Casimir bounds for Ni₅Fe₂ as a sawtooth chain of 3 triangles

Sites 1, 3, 4, 5, 7 are Ni²⁺ (s = 1); sites 2, 6 are Fe³⁺ (s = 5/2). H = Σ J Sᵢ·Sⱼ over 9 bonds (model values, cm⁻¹):
J = 40 on 1–2, 6–7
J = 10 on 2–3, 3–5, 5–6
J = 8 on 1–3, 3–4, 4–5, 5–7
Bound E₀, the lowest of its 8748 energies, by splitting H into solvable pieces.

Bounds are rounded outwards (lower ones down, upper ones up). Gaps, the slack and its shares come from the printed numbers.

If H is a sum of pieces, E₀ is at least the sum of their lowest eigenvalues. S(A) sums the spins on the sites A, so S(A)² = Σ s(s+1) + 2Σ Sᵢ·Sⱼ. Two such spins of sizes a and b, coupled to c (written a ⊗ b → c), have S(A)·S(B) = [c(c+1) − a(a+1) − b(b+1)]/2. Images are under (1 7)(2 6)(3 5).

Minimizing each bond, E₀ ≥ −2×40×1×(5/2 + 1) − 4×8×1×(1 + 1) − 2×10×1×(5/2 + 1) − 10×1×(1 + 1) = −434. That would need S₃·S(1,2,4,5) = −3×2 − 3.5 = −9.5, below its minimum −6.5.

A star is a site with some of its neighbours. A linear program shares the couplings among stars:
  5 S₃·S(1,2,4,5) ≥ −5×1×(11/2 + 1) = −32.5; likewise S₅·S(3,4,6,7)
  3 S₃·S(1,2,4) ≥ −3×1×(9/2 + 1) = −16.5; likewise S₅·S(4,6,7)
  2 S₂·S(1,3) ≥ −2×2×(5/2 + 1) = −14; likewise S₆·S(5,7)
  38 S₁·S₂ ≥ −38×1×(5/2 + 1) = −133; likewise S₆·S₇
Pairs in several pieces get their full J: 38 + 2 = 40 on 1–2; 5 + 3 = 8 on 1–3, 3–4; 5 + 3 + 2 = 10 on 2–3; 2×5 = 10 on 3–5 (and pairs equivalent by symmetry). So E₀ ≥ −2×32.5 − 2×16.5 − 2×14 − 2×133 = −392. No weights do better: ⟨Sᵢ·Sⱼ⟩ = −3.5 on 1–2, 2–3, 5–6, 6–7; −1 on 1–3, 3–4, 3–5, 4–5, 5–7 obeys all such inequalities at this energy. But it makes S(1,2,3)² = 12.75 + 2×(−2×3.5 − 1) = −3.25, below its minimum 0.75.

Adding triangles:
  2 S₃·S(2,4,5) ≥ −2×1×(9/2 + 1) = −11; likewise S₅·S(3,4,6)
  4 S(1,2,3)² ≥ 4×(1/2)×(3/2) = 3; likewise S(5,6,7)²
  3 S(3,4,5)² ≥ 0
  32 S₁·S₂ ≥ −32×1×(5/2 + 1) = −112; likewise S₆·S₇
Pairs in several pieces get their full J: 32 + 8 = 40 on 1–2; 8 + 2 = 10 on 2–3; 6 + 2 = 8 on 3–4; 6 + 2×2 = 10 on 3–5 (and pairs equivalent by symmetry). Subtract the squares' s(s+1) terms, 25×2 + 8×8.75 = 120. So E₀ ≥ −2×11 + 2×3 − 2×112 − 120 = −360.

S(A)², S(B)² and S(A)·S(B) commute, so mixed pieces are solvable too, bonded or not:
  5 S₃·S(2,4,5) + 0.6 S(2,4,5)² is least at 1 ⊗ 7/2 → 5/2: 5×(−4.5) + 0.6×15.75 = −13.05 [2 images]
  8 S₁·S(2,3) + 2.5 S(2,3)² is least at 1 ⊗ 3/2 → 1/2: 8×(−2.5) + 2.5×3.75 = −10.625 [2 images]
  −1.2 S₂·S(4,5) + 0.9 S(4,5)² is least at 5/2 ⊗ 1 → 7/2: −1.2×2.5 + 0.9×2 = −1.2 [2 images]
  32 S₁·S₂ ≥ −32×1×(5/2 + 1) = −112; likewise S₆·S₇
Pairs in several pieces get their full J: 32 + 8 = 40 on 1–2; 2×5 = 10 on 2–3, 3–5; 1.2 − 1.2 = 0 on 2–4, 2–5; 5 + 1.8 + 1.2 = 8 on 3–4 (and pairs equivalent by symmetry). Subtract the squares' s(s+1) terms, 11×2 + 6.2×8.75 = 76.25. So E₀ ≥ −2×13.05 − 2×10.625 − 2×1.2 − 2×112 − 76.25 = −350.

Any state's mean energy bounds E₀ from above. A collinear state with 2, 5, 7 down frustrates 1–3, 3–4, 5–7 and gives −2×100 − 2×25 − 10 − 8 + 3×8 = −244. In a coupled state Sᵢ acts as gᵢS(A) (projection theorem), with g = 1 at first. Joining A to B adds the energy K times the product S(A)·S(B), where K = Σ J gᵢgⱼ over the bonds between them:
  Align S(5,7) to 2: g = 1/2, inner bonds 8×1 = 8.
  S(5,7) with S₆, 2 ⊗ 5/2 → 1/2: product (0.75 − 6 − 8.75)/2 = −7, K = 10×(1/2) + 40×(1/2) = 25, energy −175; g scales by (6 − 7)/0.75 = −4/3 and 7/3.
  S₁ with S₂, 1 ⊗ 5/2 → 3/2: product (3.75 − 2 − 8.75)/2 = −3.5, K = 40, energy −140; g scales by (2 − 3.5)/3.75 = −2/5 and 7/5.
  S(1,2) with S₄, 3/2 ⊗ 1 → 5/2: product (8.75 − 3.75 − 2)/2 = 1.5, K = 0, energy 0; g scales by (3.75 + 1.5)/8.75 = 3/5 and 2/5.
  S(1,2,4) with S₃, 5/2 ⊗ 1 → 3/2: product (3.75 − 8.75 − 2)/2 = −3.5, K = 8×(−6/25) + 10×(21/25) + 8×(2/5) = 9.68, energy −33.88; g scales by (8.75 − 3.5)/3.75 = 7/5 and −2/5.
  S(1,2,3,4) with S(5,6,7), 3/2 ⊗ 1/2 → 2: product (6 − 3.75 − 0.75)/2 = 0.75, K = 10×(−2/3)×(−2/5) + 8×(−2/3)×(14/25) = −0.32, energy −0.24.
So E₀ ≤ 8 − 175 − 140 − 33.88 − 0.24 = −341.12, with S = 2.

method | certified E₀ | relative gap to −345.16
9 bonds | ≥ −434.00 | 26%
+ 27 stars | ≥ −392.00 | 14%
+ 3 triangles | ≥ −360.00 | 4.3%
8 pieces as above | ≥ −350.00 | 1.4%
best mixed pieces found (<0.1 s) | ≥ −349.53 | 1.3%
SDP, ⟨O†O⟩ ≥ 0 for O linear in the spins (12 moments, <0.1 s) | ≥ −412.74 | 20%
SDP, O quadratic (135 moments, <0.1 s) | ≥ −346.34 | 0.34%
collinear | ≤ −244.00 | 29%
coupled | ≤ −341.12 | 1.2%
diagonalization (blocks ≤ 210, <0.1 s) | −345.17 to −345.16 | 0

Uncertified ⟨Sᵢ·Sⱼ⟩, averaged over images, in the ground state (coupled state in brackets): −3.50 (−3.50) on 1–2, 0.93 (0.92) on 1–3, −3.25 (−3.22) on 2–3, −0.74 (−0.84) on 3–4, −0.32 (0.20) on 3–5. The last split's slack, −345.16 + 350 = 4.84, divides among its pieces by how far their means in that state (from unrounded correlations) exceed their minima:
piece | mean | minimum | share with images
−1.2 S₂·S(4,5) + 0.9 S(4,5)² | 0.07 | −1.2 | 52%
8 S₁·S(2,3) + 2.5 S(2,3)² | −9.94 | −10.625 | 28%
5 S₃·S(2,4,5) + 0.6 S(2,4,5)² | −12.59 | −13.05 | 19%
32 S₁·S₂ | −111.997 | −112 | <0.5%
Rounding makes the shares total 99%.

Diagonalization finds S = 2 for the ground state. It puts other total spins, led by 1, above −345.02, so at least 0.14 cm⁻¹ higher.